Ground-state bootstrap of a Fermi–Pasta–Ulam–Tsingou chain with fixed ends

On the whole of ℝ², with ħ = 1, H = ½(p_x² + p_y²) + V and
  V = 0.5[x⁴ + (y − x)⁴ + y⁴].
Bound the ground energy E₀ on both sides.

Bounds, including derived ones, are rounded outwards (lower ones down, upper ones up). Widths, growth factors and percentages come from the printed numbers, and keep two significant digits.

Expanded, V = x⁴ − 2x³y + 3x²y² − 2xy³ + y⁴. The ground state is invariant under (x, y) → (−x, −y) and (x, y) → (y, x). The partial derivatives of V are
  V_x = 4x³ − 6x²y + 6xy² − 2y³
  V_y = −2x³ + 6x²y − 6xy² + 4y³
Stationarity, ⟨[H, O]⟩ = 0, gives
  O = xp_x: ⟨p_x²⟩ = 4⟨x⁴⟩ − 6⟨x³y⟩ + 6⟨x²y²⟩ − 2⟨xy³⟩
So E₀ = ⟨ε⟩, with ε = 3x⁴ − 6x³y + 9x²y² − 6xy³ + 3y⁴.

Every state has ⟨O†O⟩ ≥ 0, and the ground state also has ⟨O†[H, O]⟩ ≥ 0, as O cannot lower its energy. For O = ∂_x + W, with a polynomial W, these are ⟨P⟩ ≥ 0 and ⟨N⟩ ≥ 0, where
  P = xV_x + W² − W_x, N = ½V_xx − 2WV_x + 0.5|∇W|², and likewise in the other variables.

From below:
  O = ∂_x + 1.5x − 0.4y: P₁ = 4x⁴ − 6x³y + 6x²y² − 2xy³ + 2.25x² − 1.2xy + 0.16y² − 1.5
  O = ∂_y − 0.4x + 1.5y: P₂ = −2x³y + 6x²y² − 6xy³ + 4y⁴ + 0.16x² − 1.2xy + 2.25y² − 1.5
  ε − 0.5P₁ − 0.5P₂ = x⁴ − 2x³y + 3x²y² − 2xy³ + y⁴ − 1.205x² + 1.2xy − 1.205y² + 1.5
This equals 1.12 + vᵀGv, where the positive pivots of G's Gaussian elimination show that it is a sum of squares:
  v = (y², xy, x², 1), G = [1, −1, 0.98, −0.6025; −1, 1.04, −1, 0.6; 0.98, −1, 1, −0.6025; −0.6025, 0.6, −0.6025, 0.38], pivots ≈ 1.0, 0.040, 0.030, 0.011
Hence E₀ ≥ 1.12.

From above:
  O = ∂_x + 2.6x − 0.3y: N₃ = −20.8x⁴ + 33.6x³y − 34.8x²y² + 14xy³ − 1.2y⁴ + 6x² − 6xy + 3y² + 3.425
  O = ∂_y − 0.3x + 2.6y: N₄ = −1.2x⁴ + 14x³y − 34.8x²y² + 33.6xy³ − 20.8y⁴ + 3x² − 6xy + 6y² + 3.425
  −ε − 0.2N₃ − 0.2N₄ = 1.4x⁴ − 3.52x³y + 4.92x²y² − 3.52xy³ + 1.4y⁴ − 1.8x² + 2.4xy − 1.8y² − 1.37
This equals −2 + vᵀGv:
  v = (y², xy, x², 1), G = [1.4, −1.76, 1.26, −0.9; −1.76, 2.4, −1.76, 1.2; 1.26, −1.76, 1.4, −0.9; −0.9, 1.2, −0.9, 0.63], pivots ≈ 1.4, 0.19, 0.10, 0.020
Hence E₀ ≤ 2.

Give weight 1 to x and y and weight 2 to each momentum. Both conditions, for all O up to a total weight, and stationarity, for products of two such O, form a semidefinite program in the moments. Its least and greatest ⟨H⟩ bound E₀, and its duals are checked exactly. The width between the bounds is relative to the zero-point energy, E₀ − min V ≈ 1.42.

constraints | free moments | lower | upper | width | seconds
⟨V⟩ with position moments only | 5 | 0 | none | — | 0.03
weight 2, without ⟨O†[H, O]⟩ ≥ 0 | 5 | 1.13 | none | — | 0.03
weight 2 (8 operators) | 5 | 1.13 | 1.86 | 0.51 | 0.06
weight 3 (16 operators) | 10 | 1.4212 | 1.451 | 0.021 | 0.08
weight 4 (30 operators) | 16 | 1.4237922 | 1.42405 | 1.8×10⁻⁴ | 0.1
weight 5 (50 operators) | 25 | 1.42379798 | 1.42379837 | 2.7×10⁻⁷ | 0.2

Trial states give E₀ ≤ 1.55 (Hartree product) and E₀ ≤ 1.42379801 (44 oscillator states a variable). The bootstrap's upper bound passes the first at weight 3.

With constraints left out at weight 4, each bound's distance from the opposite end of the best interval, [1.42379798, 1.42379801], grows by the factor in brackets:

restriction | lower | upper
momenta appear in no product | 1.4156 (×1400) | 1.86 (×1700)
no product of two momenta | 1.423708 (×15) | 1.42411 (×1.2)
⟨O†O⟩ only without momenta | 1.26 (×28000) | 1.4334 (×38)
⟨O†[H, O]⟩ ≥ 0 only to weight 3, stationarity kept | 1.4212 (×450) | 1.451 (×110)
⟨O†O⟩ only to weight 3 | 1.4227 (×190) | 1.4312 (×29)

The same constraints bound other means. The further columns are uncertified.

mean of | certified at weight 4 | a loose optimum at weight 2, without ⟨O†[H, O]⟩ ≥ 0 | Hartree product state
x² | [0.29753, 0.29771] | 0.3554 | 0.25
xy | [0.09348, 0.09360] | 0.095 | 0 within 10⁻⁴
x⁴ | [0.24604, 0.24613] | 0.2106 | 0.17
p_x² | [0.94919, 0.94937] | 0.76 | 1.03

The loose optimum has ⟨x⁴⟩/⟨x²⟩² = 1.67, while the true ratio is in [2.775, 2.781]. The covariance of x and y is in [0.09348, 0.09360], so they are correlated. A Gaussian with variances 0.24 and 0.24 gives E₀ ≤ 1.561, above the best upper bound by 9.7% of the zero-point energy.